BN¹¹⁺ at a bond length of 5, lowest δ state: a lower bound from the local energy, built term by term

An electron moves around two fixed nuclei on the z axis: A, of charge 7, at z = −2.5, and B, of charge 5, at z = 2.5. Its distances are a from A and b from B. E is the lowest level with angular momentum 2 about the z axis. In atomic units, without the constant Coulomb energy between A and B,
  H = −∇²/2 + V, with V = −7/a − 5/b.
A large variational calculation gives E ≈ −3.70384 (computed), and the continuum for this symmetry starts at 0. The task is to prove a lower bound without a basis set.

The configurations are |a − b| ≤ 5 ≤ a + b. Let c = (a² + b² − 25)/(2ab), the cosine of the angle between the directions to A and B. The lowest state is unique and has no nodes beyond those that its symmetry forces, so it is χ times a function of a and b, where χ = (x + iy)². As ∇²χ = 0, ∇²(χf) = χΔf, where Δf = ∇²f + 2∇χ·∇f/χ. Then
  |∇a|² = 1, |∇b|² = 1, ∇a·∇b = c, Δa = 6/a, Δb = 6/b.

The local energy of φ = χ exp(−S) is
  W = Hφ/φ = V + ΔS/2 − |∇S|²/2.
For any state ψ of this form, integration by parts gives ⟨ψ|H − W|ψ⟩ = ∫|∇ψ − ψ∇φ/φ|²/2 ≥ 0, so E ≥ inf W (Barta's inequality). Here S must be finite inside the region. It may have cusps, but no kink across a surface, which would add a delta function to W. W is concave in the coefficients of S, so optimizing them is a convex problem with one constraint for each configuration, and only a few constraints are active. Adding a multiple of f to S changes W at the rate Δf/2 − ∇S·∇f. It can raise the best bound by at most its coefficient times the sum of these rates, weighted by the active constraints' Lagrange multipliers. Limits are for ε → 0⁺. Where W diverges, the constraint is that its leading coefficient is not negative, and the rates are those of that coefficient. The rates use the printed coefficients. Multipliers and optimized values are only computed. The multipliers add up to 1, apart from those where W diverges, and negligible ones are left out. “Proved” means that W ≥ the bound, with its denominators cleared, was verified rigorously for all configurations by Bernstein subdivision. Proved bounds are rounded down, and the gaps and their percentages come from the bounds and E as printed.

Start with S = αa + βb, for which
  W = (3α − 7)/a + (3β − 5)/b − α²/2 − β²/2 − αβc.
With β = 1.67 and α = 2.34, E ≥ −8.1 is proved, which leaves a gap of 4.4 to the computed E.
At the optimum, the active constraints are:
  (1) a = 2, b = 7 (on the axis, on the side of A): W = −α²/2 − αβ − β²/2 + 3α/2 + 3β/7 − 59/14, multiplier 1
  (2) a = 5 + ε, b = ε (at B): εW → 3β − 5, multiplier 1.2
  (3) a = ε, b = 5 + ε (at A): εW → 3α − 7, multiplier 0.83
Constraint (1) lies on a = b − 5, where
  W = (3β − 5)/b − (α + β)²/2 + (3α − 7)/(b − 5).

Each new term comes from a scan of simple ones, with constants sized from the variational wave function. Every candidate in turn is added, with all the coefficients roughly optimized, and one is picked by how much of the gap it closes, with a penalty for a long Δf. The other candidates shown are sampled afterwards, favouring those that gain, but leaving out any that beat it or nearly tie. Pairs of the candidates shown are tried too, though some may be skipped. A pair is kept only if it looks clearly better than those tried that include the term picked and have no tiny coefficient. The search also tries dropping a term that it added earlier, or changing any constant in it. These tries are reported only when they are adopted.

Round 1. About 25 candidates are tried for a term γf, including these:
  f = (a − b)², Δf = 28 − 12a/b − 12b/a − 4c.
  f = ln(10 + a²), Δf = 14/(10 + a²) − 4a²/(10 + a²)².
  f = ln(10 + a − b), Δf = 6/(a(10 + a − b)) − 6/(b(10 + a − b)) + 2(c − 1)/(10 + a − b)².
  f = b²/(10 + b²), Δf = 20(70 + 3b²)/(10 + b²)³.
  f = (a − b)⁶, Δf = 36(a − b)⁵/a − 36(a − b)⁵/b + 60(1 − c)(a − b)⁴.
  f = (a − b)³, Δf = −18a²/b + 66a + 18b²/a − 66b − 12ac + 12bc.
One more from the sample is left out, because its weighted sum of rates is unreliable.
With all the coefficients optimized again:
  f | rates at (1), (2), (3) | weighted sum | best γ | bound
  (a − b)² | −11, −30, −30 | −72 | −0.085 | −3.8
  ln(10 + a²) | −0.69, 0, 0 | −0.69 | no gain (meaning under about 1% of what is left to gain)
  ln(10 + a − b) | 0.21, −0.2, 0.6 | 0.47 | 15 | −4.0
  b²/(10 + b²) | −0.15, 0, 0 | −0.15 | no gain
  (a − b)⁶ | −20000, −56000, −56000 | −130000 | −0.000078 | −4.2
  (a − b)³ | 80.4, −225, 225 | −2.9 | no gain
Keep (a − b)², so that S = αa + βb + γ(a − b)².
With γ = −0.085, β = 0.84 and α = 1.66, E ≥ −3.835 is proved, which leaves a gap of 0.13.
At the optimum, the active constraints are:
  (1) a = 1.25, b = 5.09 (on the side of A): multiplier 0.98
  (2) a = 5.7, b = 0.7 (on the axis, on the side of B): multiplier 0.02
Constraint (2) lies on a = 5 + b, where
  W = (3β − 30γ − 5)/b − (α + β)²/2 + (3α + 30γ − 7)/(5 + b).

Round 2. About 20 candidates are tried for a term δf, including these:
  f = b²/(10 + b²).
  f = (a − b)⁶.
  f = (a − b)³.
  f = ln(10 + a²).
  f = ln(10 + ab), Δf = −5(50 − 14a² − 14b² − a³b − ab³)/(ab(10 + ab)²).
With all the coefficients optimized again:
  f | rates at (1), (2) | weighted sum | best δ | bound
  b²/(10 + b²) | −0.018, 0.30 | −0.012 | −1.6 | −3.817
  (a − b)⁶ | 4800, −70000 | 3300 | 0.000014 | −3.796
  (a − b)³ | −14, −280 | −19 | −0.0050 | −3.735
  ln(10 + a²) | 0.074, −0.54 | 0.062 | 0.34 | −3.815
  ln(10 + ab) | −0.032, 0.60 | −0.019 | −0.69 | −3.828
Keep (a − b)³, so that S = αa + βb + γ(a − b)² + δ(a − b)³.
With δ = −0.005, γ = −0.08, β = 0.52 and α = 1.93, E ≥ −3.736 is proved, which leaves a gap of 0.032.
At the optimum, the active constraints are:
  (1) a = 1.45, b = 4.93 (on the side of A): multiplier 0.876
  (2) a = 0.7, b = 5.7 (on the axis, on the side of A): multiplier 0.12
  (3) a = 5.7, b = 0.7 (on the axis, on the side of B): multiplier 0.004

Round 3. About 20 candidates are tried for a term ηf, including these:
  f = ln(5 + a), Δf = 6/(a(5 + a)) − 1/(5 + a)².
  f = ab, Δf = 6a/b + 6b/a + 2c. It makes ε²W → −2η² at a = 1/ε + 5, b = 1/ε, so η = 0.
  f = ln(1 + a²), Δf = 14/(1 + a²) − 4a²/(1 + a²)².
  f = (a − b)⁵, Δf = 30(a − b)⁴/a − 30(a − b)⁴/b + 40(1 − c)(a − b)³.
With all the coefficients optimized again:
  f | rates at (1), (2), (3) | weighted sum | best η | bound
  ln(5 + a) | −0.051, 0.31, −0.18 | −0.0082 | −0.65 | −3.732
  ln(1 + a²) | −0.35, 2.0, −0.68 | −0.069 | −0.11 | −3.728
  (a − b)⁵ | −1120, 11700, −11700 | 380 | 0.000044 | −3.723
Keep (a − b)⁵, so that S = αa + βb + γ(a − b)² + δ(a − b)³ + η(a − b)⁵.
With η = 0.00004, δ = −0.0075, γ = −0.0803, β = 0.45 and α = 1.995, E ≥ −3.7233 is proved, which leaves a gap of 0.019.
At the optimum, the active constraints are:
  (1) a = 1.04, b = 5.34 (on the side of A): multiplier 0.5291
  (2) a = 1.76, b = 4.62 (on the side of A): multiplier 0.47
  (3) a = 5.7, b = 0.7 (on the axis, on the side of B): multiplier 0.0009

Round 4. About 17 candidates are tried for a term ζf, including these:
  f = ln(3 + ab), Δf = 6a/(b(3 + ab)) + 6b/(a(3 + ab)) + 2c/(3 + ab) − a²/(3 + ab)² − b²/(3 + ab)² − 2abc/(3 + ab)².
  f = ln(2 + a), Δf = 6/(a(2 + a)) − 1/(2 + a)².
  f = ln(10 + a²).
  f = ln(20 + ab), Δf = −5(100 − 28a² − 28b² − a³b − ab³)/(ab(20 + ab)²).
With all the coefficients optimized again:
  f | rates at (1), (2), (3) | weighted sum | best ζ | bound
  ln(3 + ab) | 0.066, −0.25, 1.0 | −0.082 | −0.033 | −3.7206
  ln(2 + a) | 0.11, −0.19, −0.26 | −0.031 | −0.22 | −3.7188
  ln(10 + a²) | 0.167, −0.114, −0.527 | 0.034 | 0.17 | −3.7192
  ln(20 + ab) | 0.074, −0.075, 0.39 | 0.0043 | 0.51 | −3.7213
Keep ln(2 + a), so that S = αa + βb + γ(a − b)² + δ(a − b)³ + η(a − b)⁵ + ζ ln(2 + a).
With ζ = −0.2, η = 0.00005, δ = −0.008, γ = −0.083, β = 0.463 and α = 2.0472, E ≥ −3.7191 is proved, which leaves a gap of 0.015.
At the optimum, the active constraints are:
  (1) a = 2, b = 4.8 (on the side of A): multiplier 0.5274
  (2) a = 0.94, b = 5.2 (on the side of A): multiplier 0.47
  (3) a = 6.2, b = 1.2 (on the axis, on the side of B): multiplier 0.002
  (4) a = 0.05, b = 4.95 (between A and B, on the side of A): multiplier 0.0006
Constraint (4) lies on a = 2.5 + 0.5ℓ, b = 2.5 − 0.5ℓ for some ℓ, where
  W = 4γ + 12δℓ + 40ηℓ³ + 2(3α − 7)/(5 + ℓ) + 12γℓ/(5 + ℓ) + 18δℓ²/(5 + ℓ) + 30ηℓ⁴/(5 + ℓ) + 6ζ/((5 + ℓ)(4.5 + 0.5ℓ)) + 2(3β − 5)/(5 − ℓ) − 12γℓ/(5 − ℓ) − 18δℓ²/(5 − ℓ) − 30ηℓ⁴/(5 − ℓ) − ζ/(2(4.5 + 0.5ℓ)²) − (α − β + 4γℓ + 6δℓ² + 10ηℓ⁴ + ζ/(4.5 + 0.5ℓ))²/2.

Round 5. About 13 candidates are tried for a term κf, including these:
  f = ln(100 + b²), Δf = 14/(100 + b²) − 4b²/(100 + b²)².
  f = ln(10 + b²), Δf = 14/(10 + b²) − 4b²/(10 + b²)².
  f = b/(5 + a), Δf = 6/(b(5 + a)) − 6b/(a(5 + a)²) − 2c/(5 + a)² + 2b/(5 + a)³.
  f = ab. It makes ε²W → −2κ² at a = 1/ε + 5, b = 1/ε, so κ = 0.
With all the coefficients optimized again:
  f | rates at (1), (2), (3), (4) | weighted sum | best κ | bound
  ln(100 + b²) | 0.022, −0.014, 0.0099, 0.23 | 0.0052 | 2.6 | −3.7101
  ln(10 + b²) | 0.049, −0.077, 0.068, 0.81 | −0.0097 | −0.73 | −3.7114
  b/(5 + a) | 0.121, −0.144, 0.0133, −10.6 | −0.010 | −1.0 | −3.7094
Keep b/(5 + a), so that S = αa + βb + γ(a − b)² + δ(a − b)³ + η(a − b)⁵ + ζ ln(2 + a) + κb/(5 + a).
With κ = −1, ζ = −0.4, η = 0.00005, δ = −0.0083, γ = −0.077, β = 0.5623 and α = 2.0377, E ≥ −3.7096 is proved, which leaves a gap of 0.0058.
At the optimum, the active constraints are:
  (1) a = 1.32, b = 5.59 (on the side of A): multiplier 0.519
  (2) a = 1.68, b = 4.53 (on the side of A): multiplier 0.44
  (3) a = 0.325, b = 4.675 (between A and B, on the side of A): multiplier 0.04
  (4) a = 6, b = 1 (on the axis, on the side of B): multiplier 0.001

Round 6. Try other constants in the term ln(2 + a), written as ln(k + a):
  k = 0.3: −3.7194
  k = 1: −3.7125
  k = 5: −3.7084
Keep k = 5, so that S = αa + βb + γ(a − b)² + δ(a − b)³ + η(a − b)⁵ + ζ ln(5 + a) + κb/(5 + a).
With κ = −1, ζ = −1.55, η = 0.000042, δ = −0.00814, γ = −0.0793, β = 0.5786 and α = 2.1447, E ≥ −3.7086 is proved, which leaves a gap of 0.0048.
At the optimum, the active constraints are:
  (1) a = 1.04, b = 5.33 (on the side of A): multiplier 0.534
  (2) a = 1.69, b = 4.54 (on the side of A): multiplier 0.44
  (3) a = 1/ε + 5, b = 1/ε (far away, on the axis, on the side of B): W → −α²/2 − αβ − β²/2, multiplier 0.02
  (4) a = 7.9, b = 3 (on the side of B): multiplier 0.006

Round 7. About 8 candidates are tried for a term νf, including these:
  f = ln(3 + a²), Δf = 14/(3 + a²) − 4a²/(3 + a²)².
  f = ln(10 + a²).
  f = b/(2 + a), Δf = 6/(b(2 + a)) − 6b/(a(2 + a)²) − 2c/(2 + a)² + 2b/(2 + a)³.
  f = b²/(10 + b²).
With all the coefficients optimized again:
  f | rates at (1), (2), (3), (4) | weighted sum | best ν | bound
  ln(3 + a²) | 0.37, −0.28, 0, −0.53 | 0.071 | 0.0097 | −3.7078
  ln(10 + a²) | 0.17, −0.086, 0, −0.47 | 0.050 | 0.032 | −3.7079
  b/(2 + a) | −0.31, 0.46, 0, −0.096 | 0.036 | 0.034 | −3.7077
  b²/(10 + b²) | −0.049, 0.052, 0, −0.28 | −0.0050 | −0.52 | −3.7070
Keep b²/(10 + b²), so that S = αa + βb + γ(a − b)² + δ(a − b)³ + η(a − b)⁵ + ζ ln(5 + a) + κb/(5 + a) + νb²/(10 + b²).
With ν = −0.5, κ = −0.45, ζ = −1.32, η = 0.00004, δ = −0.00762, γ = −0.0823, β = 0.5748 and α = 2.1365, E ≥ −3.7072 is proved, which leaves a gap of 0.0034.

In all, S = 2.1365a + 0.5748b − 0.0823(a − b)² − 0.00762(a − b)³ + 0.00004(a − b)⁵ − 1.32 ln(5 + a) − 0.45b/(5 + a) − 0.5b²/(10 + b²)
gives E ≥ −3.7072. The gap is 0.076% of the first one, and 0.091% of the binding energy. Optimized, all the terms give −3.7070, and leaving out one that was added earlier would give:
  without (a − b)²: −4.94
  without (a − b)³: −3.745
  without (a − b)⁵: −3.7183
  without ln(5 + a): −3.7140
  without b/(5 + a): −3.7077